Free energy of the Ising antiferromagnet in a field on a two-dimensional net with coordination 3 and 5

The infinite net has sites A, B, C and D in each cell (x,y). The bonds are A–B, A–B(−1,0), A–C, A–D, A–D(0,−1), B–C, B–D(1,0), B–D(0,−1), C–D and their translates, where a bare letter means cell 0. Each site has a spin + or −, and δᵢⱼ is 1 for equal spins and 0 otherwise, while uᵢ is 1 for + and 0 for −. The Boltzmann weight has a factor (3/4)^δᵢⱼ for each bond and (5/2)^uᵢ for each site. Up to a shift of the energy's zero, that is H = −ΣJσᵢσⱼ − hΣσᵢ with βJ = −0.144 and βh = 0.458. Z sums these weights on a box of N sites with free boundaries. Bound p = lim (ln Z)/N, which is −βf per site.

Bounds are rounded outwards (lower ones down, upper ones up). Gaps and percentages come from the printed numbers.

Give the states +, − independent probabilities (5/8, 3/8) on A, B and D; (2/3, 1/3) on C. By Gibbs–Bogoliubov, p is at least any state's entropy plus its mean log weight, here 0.6553 + (77/64) ln(3/4) + (61/96) ln(5/2), so p ≥ 0.8914.

Order the sites by y, then x, then letter, and write the weight as a product of one factor W per site, which depends on that site and on a few earlier ones, its shield. Summing over the last site turns its W into a number R(shield), and so on backwards, so each site multiplies Z by between min R and max R. Moving a positive factor from some sites in one W to their translates in another leaves p unchanged, and can make R more even. Each site is numbered 0, and its shield 1, 2, … is the first k of its list, but always includes those before the semicolon, with which it interacts.
A: B(−1,0), D(0,−1); D(1,−1), D(−1,0), D(2,−1), D(−2,0), D(3,−1), D(−3,0)
B: A, D(0,−1); D(1,−1), B(−1,0), D(2,−1), D(−1,0), D(3,−1), D(−2,0)
C: B, A; B(−1,0), D(−1,0), D(−2,0), D(1,−1), D(2,−1), D(−3,0)
D: C, A, B(−1,0); D(−1,0), B, D(−2,0), D(1,−1), D(2,−1)

With nothing moved, only the sites that interact with site 0 matter.
A: W = (3/4)^(δ₀₁ + δ₀₂) · (5/2)^u₀, so R(++) = 45/32 + 1 = 77/32, R(+−) = R(−+) = 15/8 + 3/4 = 21/8, R(−−) = 5/2 + 9/16 = 49/16.
B: W = (3/4)^(δ₀₁ + δ₀₂) · (5/2)^u₀, so R(++) = 45/32 + 1 = 77/32, R(+−) = R(−+) = 15/8 + 3/4 = 21/8, R(−−) = 5/2 + 9/16 = 49/16.
C: W = (3/4)^(δ₀₁ + δ₀₂) · (5/2)^u₀, so R(++) = 45/32 + 1 = 77/32, R(+−) = R(−+) = 15/8 + 3/4 = 21/8, R(−−) = 5/2 + 9/16 = 49/16.
D: W = (3/4)^(δ₀₁ + δ₀₂ + δ₀₃) · (5/2)^u₀, so R(+++) = 135/128 + 1 = 263/128, R(++−) = R(+−+) = R(−++) = 45/32 + 3/4 = 69/32, R(+−−) = R(−+−) = R(−−+) = 15/8 + 9/16 = 39/16, R(−−−) = 5/2 + 27/64 = 187/64.
Hence 77/32 × 77/32 × 77/32 × 263/128 ≤ e^(4p) ≤ 49/16 × 49/16 × 49/16 × 187/64, and 0.838 ≤ p ≤ 1.108.

At k = 2, move factors from 1 of A to 0 of B; 1 of B to 0 of A; 2 of B to 0 of D; 2 of C to 0 of A; 1 of C to 0 of B; 2 of D to 0 of A; 3 of D to 0 of B and 1 of D to 0 of C.
A: W = (3/4)^(δ₀₁ + δ₀₂) · (5/2)^u₀ · (20/19)^u₁ · (10/11)^u₀ · (9/10)^(2u₀), so R(++) = 1.090 + 1.053 = 2.143, R(+−) = 1.4533 + 0.7895 ≈ 2.243, R(−+) = 1.381 + 0.750 = 2.131, R(−−) = 1.8409 + 0.5625 ≈ 2.403.
B: W = (3/4)^(δ₀₁ + δ₀₂) · (5/2)^u₀ · (19/20)^u₀ · (11/10)^(u₁ + u₂) · (9/10)^(2u₀), so R(++) = 1.309 + 1.210 = 2.519, R(+−) = R(−+) = 1.587 + 0.825 = 2.412, R(−−) = 1.9238 + 0.5625 ≈ 2.486.
C: W = (3/4)^(δ₀₁ + δ₀₂) · (5/2)^u₀ · (10/9)^(−u₀ + u₁ + u₂), so R(++) = 1.5625 + 1.2346 ≈ 2.797, R(+−) = R(−+) = 1.875 + 0.833 = 2.708, R(−−) = 2.250 + 0.563 = 2.813.
D: W = (3/4)^(δ₀₁ + δ₀₂ + δ₀₃) · (5/2)^u₀ · (10/11)^u₀ · (10/9)^(u₁ + u₂ + u₃), so R(+++) = 1.315 + 1.372 = 2.687, R(++−) = R(+−+) = R(−++) = 1.578 + 0.926 = 2.504, R(+−−) = R(−+−) = R(−−+) = 1.894 + 0.625 = 2.519, R(−−−) = 2.273 + 0.422 = 2.695.
Hence, rounding outwards, 2.130 × 2.412 × 2.708 × 2.504 ≤ e^(4p) ≤ 2.404 × 2.520 × 2.813 × 2.695, and 0.887 ≤ p ≤ 0.957.

Next, arbitrary moved factors are optimized for each side separately, the lower one by a local search. The upper bound is then the Markov entropy decomposition, which replaces the entropy per site by that of a site given its shield. Gaps are relative to Δ = p − 0.8277, the gain over uniformly random states, which is 0.0815 at the midpoint of the best bounds.
k | shield states | p ≥ | p ≤ | gap/Δ | time
2 | 20 | 0.904 | 0.917 | 16% | 0.1 s
3 | 32 | 0.9082 | 0.9098 | 2.0% | 0.2 s
4 | 64 | 0.90912 | 0.90927 | 0.18% | 0.2 s
5 | 128 | 0.909166 | 0.909193 | 0.033% | 0.2 s
6 | 256 | 0.9091775 | 0.9091860 | 0.010% | 0.3 s
7 | 512 | 0.90918221 | 0.90918276 | 0.00067% | 0.8 s
8 | 1,024 | 0.909182489 | 0.909182587 | 0.00012% | 3 s

The Bethe approximation, 0.9112, lies 2.5% of Δ above the best upper bound. At k = 7, the upper bound is 1.108 with nothing moved, 0.9358 with one-site factors, 0.909363 with pairs, 0.90918316 with triples, 0.90918277 with four-site factors and 0.90918276 with all.

The local distribution that attains the k = 8 upper bound has, uncertified, ⟨δᵢⱼ⟩ = 0.481 and ⟨uᵢ⟩ = 0.632, against 0.535 and 0.635 in the product state. With the weight (5/2)^(uᵢ) changed to w^(uᵢ), the bounds on p are these.
w | product state ≥ | k = 7 ≥ | k = 7 ≤
4/3 | 0.519 | 0.53995038 | 0.53995134
5/3 | 0.644 | 0.66451141 | 0.66451224
2 | 0.752 | 0.77162555 | 0.77162626
5/2 | 0.891 | 0.90918221 | 0.90918276
3 | 1.009 | 1.02677357 | 1.02677400
4 | 1.206 | 1.22161259 | 1.22161286
6 | 1.503 | 1.51481427 | 1.51481439